Boundary terms in a cluster bound for the t–J model on the anisotropic triangular lattice at n = 1/4

Spin-½ electrons move on an infinite two-dimensional lattice, and the operators c are projected so that no site is doubly occupied. The bond vectors, in the lattice basis, are of two types:
  α (sides): (1,0), (0,1), with t = 1, J = 0.4
  β (one diagonal): (1,1), with t = 0.5, J = 0.1
Each site has six bonds.

  H = Σ_bonds [−t T_ij + J(S_i·S_j − (1/4) n_i n_j)],

with T_ij = Σ_σ (c†_iσ c_jσ + h.c.), n_i = n_i↑ + n_i↓ and S_i the spin at i. There are n = 1/4 electrons per site, and e is the ground-state energy per site.

Take the cluster 00 01 02 10 11 12, with sites numbered 1 to 6 in that order. Sites are named by position, so 10 is the site at (1,0). Which equalities between the means of equivalent operators raise its lower bound on e most, starting from equal weights?

Bounds are rounded outwards (lower ones down, upper ones up). Gaps and percentages come from the printed numbers.

Averaging a ground state over the lattice's symmetries keeps its energy and gives equivalent terms equal means. So if a cluster operator h has the same total coefficient, for each type of term, as one cell of H − μ Σ n_i, then e − 0.25μ = ⟨h⟩, which is at least the lowest level λ of h over all sectors of particle number and Sᶻ. Each bound has its own best μ, and a cluster's means refer to a mixture of the lowest states of h with the right density. The cluster has the bonds α 12 14 23 25 36 45 56, β 15 26. Equal weights give
  h = −(2/7)(T_12 + T_14 + T_23 + T_25 + T_36 + T_45 + T_56) − 0.25(T_15 + T_26) + (4/35)(S_1·S_2 + S_1·S_4 + S_2·S_3 + S_2·S_5 + S_3·S_6 + S_4·S_5 + S_5·S_6) − (1/35)(n_1 n_2 + n_1 n_4 + n_2 n_3 + n_2 n_5 + n_3 n_6 + n_4 n_5 + n_5 n_6) + 0.05(S_1·S_5 + S_2·S_6) − 0.0125(n_1 n_5 + n_2 n_6) − μ[(1/6)(n_1 + n_2 + n_3 + n_4 + n_5 + n_6)],
and e ≥ −1.1621 at μ ≈ −3.38. The largest sector has 90 states. Some of the means that should agree are (uncertified)
  T_12 0.474, T_14 0.387, T_23 0.423, T_25 0.527;
  S_1·S_2 −0.033, S_1·S_4 −0.009, S_2·S_3 −0.015, S_2·S_5 −0.046;
  n_1 n_2 0.044, n_1 n_4 0.012, n_2 n_3 0.020, n_2 n_5 0.061;
  n_1 0.252, n_2 0.328, n_3 0.170.

Upper bounds come from trial states. Uncorrelated sites, filled at random, have energy −9/640. A Fermi sea with one fixed spin direction on each site (a net spin of 0.12 per site) gives e ≤ −0.7722. Separate strips holding 5/6 of the bonds, in matrix-product states of bond dimension 120, give e ≤ −0.8012. A gap is the distance from a lower bound to −0.8012, relative to the energy −9/640 + 0.8012 ≈ 0.7871 gained over the uncorrelated sites.

If operators F and G are equivalent in the lattice, a multiple of F − G may be added to h, and the best one forces ⟨F⟩ = ⟨G⟩. Below, operators are averaged over the permutations generated by (1 6)(2 5)(3 4). We write S_ij = ½ c†_i σ c_j + h.c. (σ being the Pauli matrices). For the five types of operator whose means disagree most, among simple ones on up to three orbitals, imposing just the most violated relation gives
  n_2 − n_3, with mean 0.158: e ≥ −1.1328;
  T_25 − T_14, with mean 0.140: e ≥ −1.1507;
  n_2 T_15 − n_3 T_26, with mean 0.071: e ≥ −1.1448;
  n_2 T_45 − n_3 T_56, with mean 0.054: e ≥ −1.1463;
  S_3·S_26 − S_2·S_15, with mean 0.054: e ≥ −1.1448.
Each step below makes such trials and keeps the best, reoptimizing all coefficients. An arrow is a translation, and ~ another symmetry.
step | F | G | their sites | ⟨F⟩, ⟨G⟩ before | both after | lower bound | its rise as a share of the starting gap
1 | n_2 | n_3 | 01 → 02 | 0.328, 0.170 | 0.252 | −1.1328 | 8.1%
2 | T_14 | T_12 | 00 10 ~ 00 01 | 0.465, 0.420 | 0.441 | −1.1288 | 1.1%
3 | n_2 T_45 | n_2 T_14 | 01 10 11 ~ 01 00 10 | 0.076, 0.066 | 0.068 | −1.1280 | 0.2%
4 | T_25 | T_23 | 01 11 ~ 01 02 | 0.445, 0.439 | 0.442 | −1.1280 | 0%

Step 3 brings in operators that h did not contain. Rounded to three decimals, the final certificate, at μ = −3.433, adds to h
  0.507(n_2 − n_3) + 0.222(T_14 − T_12) + 0.206(n_2 T_45 − n_2 T_14) + 0.029(T_25 − T_23).
With 0, 1, 2, … electrons the lowest levels are about 0.00, −0.270, −0.270, 0.06, 0.62, 1.66, 2.87. The proved minimum gives e ≥ −0.2697 − 3.433 × 0.25 ≥ −1.1280.

Optimizing the weights of H's terms imposes 11 relations and gives −1.1261. Whole families add next to nothing to that. The trials were of n_k T_ij, S_k·S_ij, n_k n_i n_j and n_k S_i·S_j, alone and in combination.

The gap 0.3249 of the best bound splits among the terms of H by the difference of their uncertified means:
term | coefficient per site | mean in the bound | in the best trial state | part of the gap
T_ij on α bonds | −2 | 0.441 | 0.325 | 0.232
S_i·S_j on α bonds | 0.8 | −0.020 | −0.014 | 0.005
T_ij on β bonds | −0.5 | 0.441 | 0.259 | 0.091
Three smaller terms, not listed, make up −0.003.

Result: −1.1261 ≤ e ≤ −0.8012, a gap of 41%. The lower bound comes from optimizing the weights of H's terms, by a separate certificate that is not shown. The best mean-field energy found, −0.7722, is too high by 0.0290 to 0.3539.